A dilute three-dimensional Bose gas with one repulsive step

Spinless bosons fill space, with ħ = mass = 1 and a pair potential v(r) that is 2.25 up to r = 1 and 0 beyond. We bound the ground-state energy per particle, e, in the thermodynamic limit, at the densities n = 0.0001, n = 10⁻⁷, n = 2×10⁻¹⁰ and n = 10⁻¹³.

Bounds on e are rounded outwards (lower ones down, upper ones up), and the gaps between them come from the printed numbers. Each k² is rounded down.

Solve ∇²f = vf outwards, with sinh(κr)/r and cosh(κr)/r, κ = √v: κ = 1.5 gives f′/f = 0.6572 at r = 1. Matching 1 − a/r gives the scattering length a = 0.6572/1.6572 = 0.3966. Energies marked * are in units of the dilute limit, 2πna. The mean field would give e* ≤ 1.892.

Dyson's lemma. If −∇²f + vf = k²f has f > 0 and f′ ≥ 0 up to R, then integrating along rays in the other particles' Voronoi cells gives H ≥ k²X/2, where X counts the particles with a neighbour within R. The others form a packing, so their share is at most √2/(nR³) (Hales), and e ≥ k²(1 − share)/2.

From above, take such an f with f′(b) just above 0, scaled to 1 from b on. Its product over pairs has e = (n/2)∫g(v − ½∇²ln f) (Jackson–Feenberg). The bracket is nonnegative, and as f ≤ 1 the pair distribution obeys g ≤ f²/(1 − h)², with h = n∫(1 − f²). So e ≤ e₂/(1 − h)², where e₂ = (n/2)∫(f′² + vf²).

Quantity | n = 0.0001 | n = 10⁻⁷ | n = 2×10⁻¹⁰ | n = 10⁻¹³
na³ | 6.24×10⁻⁶ | 6.24×10⁻⁹ | 1.25×10⁻¹¹ | 6.24×10⁻¹⁵
R | 30 | 310 | 2600 | 32000
k² | 0.0000451 | 4×10⁻⁸ | 6.77×10⁻¹¹ | 3.63×10⁻¹⁴
packed share | 0.524 | 0.475 | 0.4023 | 0.43158
e* ≥ | 0.0430 | 0.0421 | 0.0405 | 0.0414
b | 10 | 100 | 800 | 10000
h | 0.0102 | 0.00100 | 0.000128 | 0.0000100
e₂* | 1.0495 | 1.00477 | 1.0006 | 1.0000
e* ≤ | 1.0713 | 1.0068 | 1.0009 | 1.0001

Cells (Lieb–Yngvason). In Neumann cells of side ℓ, keep a share η of the kinetic energy, with gap Δ = ηπ²/(2ℓ²), and turn the rest into UX, with U = (1 − η)k²/2. In the constant state |0⟩ of p particles, let q be the chance that a pair is within R, and q₀ ≤ 1 its value without walls. Then ⟨X⟩ ≥ x = p(q/q₀)(1 − (1 − q₀)^(p−1)), and counting pairs gives ⟨X²⟩/⟨X⟩ ≤ w = min(p, p(p − 1)q[2 + (p − 2)(4q₀ + (p − 3)q)]/x). Since X ≥ X|0⟩⟨0|X/⟨X⟩, the cell's energy Eₚ is at least the smaller root of E² − (Δ + Uw)E + ΔUx, and E₁ = 0. If Eₚ ≥ μp − c up to a p at which Eₚ ≥ μp, superadditivity extends that to all p, and e ≥ μ − c/(nℓ³). The tables show a few p, and their x, w and Eₚ* use unrounded inputs.

n = 0.0001: ℓ = 27, R = 12, k² = 0.000731 and η = 0.27 give Δ* = 7.33, U* = 1.07 and q = 0.2103. Take μ* = 0.3451.
p | 2 | 4 | 6
x | 0.4207 | 1.710 | 3.085
w | 2.000 | 4.000 | 6.000
Eₚ* | 0.3625 | 1.302 | 2.073
Eₚ* − μ*p | −0.3277 | −0.0784 | 0.0024
The worst of all p ≤ 6 is p = 1, so e* ≥ 0.3451 − 0.3451/1.9683, which certifies 0.169.

n = 10⁻⁷: ℓ = 340, R = 82, k² = 0.00000217 and η = 0.2 give Δ* = 34.3, U* = 3.48 and q = 0.04409. Take μ* = 0.6662.
p | 2 | 3 | 7 | 11
x | 0.08818 | 0.2568 | 1.600 | 3.749
w | 2.000 | 2.303 | 4.695 | 9.430
Eₚ* | 0.2569 | 0.7377 | 4.106 | 7.508
Eₚ* − μ*p | −1.0755 | −1.2609 | −0.5574 | 0.1798
The worst of all p ≤ 11 is p = 3, so e* ≥ 0.6662 − 1.2609/3.9304, which certifies 0.345.

n = 2×10⁻¹⁰: ℓ = 3900, R = 530, k² = 8×10⁻⁹ and η = 0.15 give Δ* = 97.6, U* = 6.82 and q = 0.008979. Take μ* = 1.043.
p | 2 | 6 | 12 | 23 | 33
x | 0.01796 | 0.2638 | 1.125 | 4.075 | 8.087
w | 2.000 | 2.324 | 3.402 | 7.418 | 13.66
Eₚ* | 0.1076 | 1.570 | 6.556 | 21.40 | 34.45
Eₚ* − μ*p | −1.9784 | −4.688 | −5.96 | −2.589 | 0.031
The worst of all p ≤ 33 is p = 12, so e* ≥ 1.043 − 5.96/11.8638, which certifies 0.540.

n = 10⁻¹³: ℓ = 67000, R = 5600, k² = 6.77×10⁻¹² and η = 0.08 give Δ* = 353, U* = 12.5 and q = 0.002222. Take μ* = 1.429.
p | 2 | 15 | 30 | 64 | 97
x | 0.004445 | 0.4593 | 1.869 | 8.314 | 18.46
w | 2.000 | 2.513 | 4.091 | 11.87 | 25.53
Eₚ* | 0.05188 | 5.346 | 21.55 | 88.94 | 158.7
Eₚ* − μ*p | −2.80612 | −16.089 | −21.32 | −2.516 | 20.087
The worst of all p ≤ 97 is p = 30, so e* ≥ 1.429 − 21.32/30.0763, which certifies 0.720.

Result | n = 0.0001 | n = 10⁻⁷ | n = 2×10⁻¹⁰ | n = 10⁻¹³
e* ≥, cells reoptimized for Temple's Ux(Δ − Uw)/(Δ − Ux) | 0.158 | 0.316 | 0.524 | 0.715
best gap/upper bound | 84% | 66% | 46% | 28%